Exact dimer ground states of a spin-½ chain with one dimer and a lone spin per cell

Each cell n ∈ ℤ has spins aₙ, bₙ and cₙ of length ½ (ħ = 1), in that order. With Tₙ = aₙ + bₙ,

H = D + λV, D = Σₙ 0.5 Tₙ², V = Σₙ [bₙ·Tₙ₊₁ − cₙ·Tₙ₊₁ + 2 cₙ·Tₙ + 2 aₙ₊₁·Tₙ].

Singlets on these dimers have energy 0. Bracket the range −λ₋ ≤ λ ≤ λ₊ in which no state is lower.

Bounds are rounded outwards (lower ones down, upper ones up), but values after ≈ are rounded to the nearest. Percentages come from the printed bounds.

If C is a spin, or a sum of spins, outside a dimer of total spin T, and has length at most ℓ, then −r T²/2 ≤ C·T ≤ ℓ T²/2, with r = 1 for ℓ = ½ and ℓ + 1 otherwise, the triplet being the worst case. H ≥ 0 as long as each dimer's term in D pays for its terms in λV.

For λ > 0, the terms of V, grouped by dimer, obey (bₙ₋₁ + cₙ + aₙ₊₁)·Tₙ + (cₙ + aₙ₊₁)·Tₙ − cₙ₋₁·Tₙ ≥ −(5/2 + 2 + 1/2) Tₙ²/2, so λ₊ ≥ 1/5. H is also the sum of the translates of

0.125 T₁² + 0.375 T₂² + λ[b₁·T₂ − c₁·T₂ + 0.75 c₁·T₁ + 1.25 c₂·T₂ + 0.5 a₂·T₁ + 1.5 a₃·T₂],

which on a₁…a₃ first turns negative at |λ| = 0.2159 for total spin ½, 0.2804 for 3/2 and 0.6874 for 5/2 (and no sooner for any other), so λ₊ ≥ 0.215.

Any state with ⟨λV⟩ < 0 wins once |λ| > ⟨D⟩/|⟨V⟩|. Trial states that gained little or nothing are left out. As a product state that repeats every two cells, couple c₁ + a₂ (spin 1) with b₁ to total spin ½, pointing down, so that, for example, ⟨b₁·c₁⟩ = −1/2, ⟨cᶻ₁⟩ = −1/3 and ⟨bᶻ₁⟩ = 1/6; likewise c₂ + a₃ with b₂, pointing up. Per cell this has ⟨D⟩ = 29/36 and ⟨V⟩ = −59/18, so λ₊ ≤ 29/118 ≈ 0.2458. Matrix-product states of bond dimension χ give λ₊ ≤ 0.8979/3.9013 ≤ 0.2302 (χ = 4), 0.8362/3.6981 ≤ 0.2262 (χ = 8) and 0.8293/3.6776 ≤ 0.2256 (χ = 16). The shares printed above for a₁…a₃ are rounded, so its optimized bound below is higher. Sharing each term among its copies in a cluster, equally or optimally, gives these lower bounds on λ₊:

best cluster tried of each length | equal shares | optimized | short of 0.2256 by | time
a₁…b₂ | 0.170 | 0.193 | 14% | 0.04 s
b₁…a₃ | 0.211 | 0.211 | 6.5% | 0.03 s
a₁…a₃ | 0.201 | 0.2162 | 4.2% | 0.05 s
c₁…a₄ | 0.212 | 0.2190 | 2.9% | 0.08 s
b₁…a₄ | 0.2201 | 0.2203 | 2.3% | 0.1 s
a₁…a₄ | 0.211 | 0.2206 | 2.2% | 0.3 s
c₁…a₅ | 0.2166 | 0.2210 | 2.0% | 1 s
b₁…a₅ | 0.2198 | 0.2216 | 1.8% | 6 s

So 0.2216 ≤ λ₊ ≤ 0.2256. The lower bound comes from the row b₁…a₅, and the upper from the state with χ = 16, by separate certificates that are not printed.

For λ < 0, the terms of −V, grouped by dimer, obey cₙ₋₁·Tₙ − (bₙ₋₁ + cₙ + aₙ₊₁)·Tₙ − (cₙ + aₙ₊₁)·Tₙ ≥ −(1 + 3/2 + 1) Tₙ²/2, so λ₋ ≥ 2/7. H is also the sum of the translates of

0.27 T₁² + 0.23 T₂² + λ[b₁·T₂ − c₁·T₂ + 1.58 c₁·T₁ + 0.42 c₂·T₂ + 2 a₂·T₁],

which on a₁…c₂ first turns negative at |λ| = 0.5593 for total spin 0, 0.3442 for 1, 0.3452 for 2 and 0.5000 for 3, so λ₋ ≥ 0.344.

As a product state that repeats every cell, point a₁, b₁, c₁ up. Per cell this has ⟨D⟩ = 1 and ⟨V⟩ = 2, so λ₋ ≤ 1/2. The best state of a finite run, with singlets and unpolarized lone spins elsewhere, gives λ₋ ≤ 0.4248 on c₁…b₃ (total spin 1), 0.4048 on c₁…c₃ (3/2), 0.3903 on a₁…c₃ (3/2), 0.3842 on c₁…c₄ (1), 0.3795 on a₁…b₄ (3/2) and 0.3752 on c₁…b₅ (1). Matrix-product states give λ₋ ≤ 0.4446/1.1943 ≤ 0.3723 (χ = 8), 0.4143/1.1281 ≤ 0.3673 (χ = 16) and 0.4270/1.1683 ≤ 0.3655 (χ = 32). Clusters give these lower bounds on λ₋:

best cluster tried of each length | equal shares | optimized | short of 0.3655 by | time
a₁…b₂ | 0.306 | 0.342 | 6.4% | 0.02 s
a₁…c₂ | 0.315 | 0.344 | 5.9% | 0.03 s
a₁…a₃ | 0.251 | 0.3459 | 5.4% | 0.04 s
a₁…b₃ | 0.271 | 0.352 | 3.7% | 0.07 s
a₁…c₃ | 0.295 | 0.353 | 3.4% | 0.1 s
a₁…a₄ | 0.285 | 0.3539 | 3.2% | 0.3 s
a₁…b₄ | 0.284 | 0.3567 | 2.4% | 1 s
a₁…c₄ | 0.308 | 0.3571 | 2.3% | 4 s

So 0.3571 ≤ λ₋ ≤ 0.3655. The lower bound comes from the row a₁…c₄, and the upper from the state with χ = 32, by separate certificates that are not printed.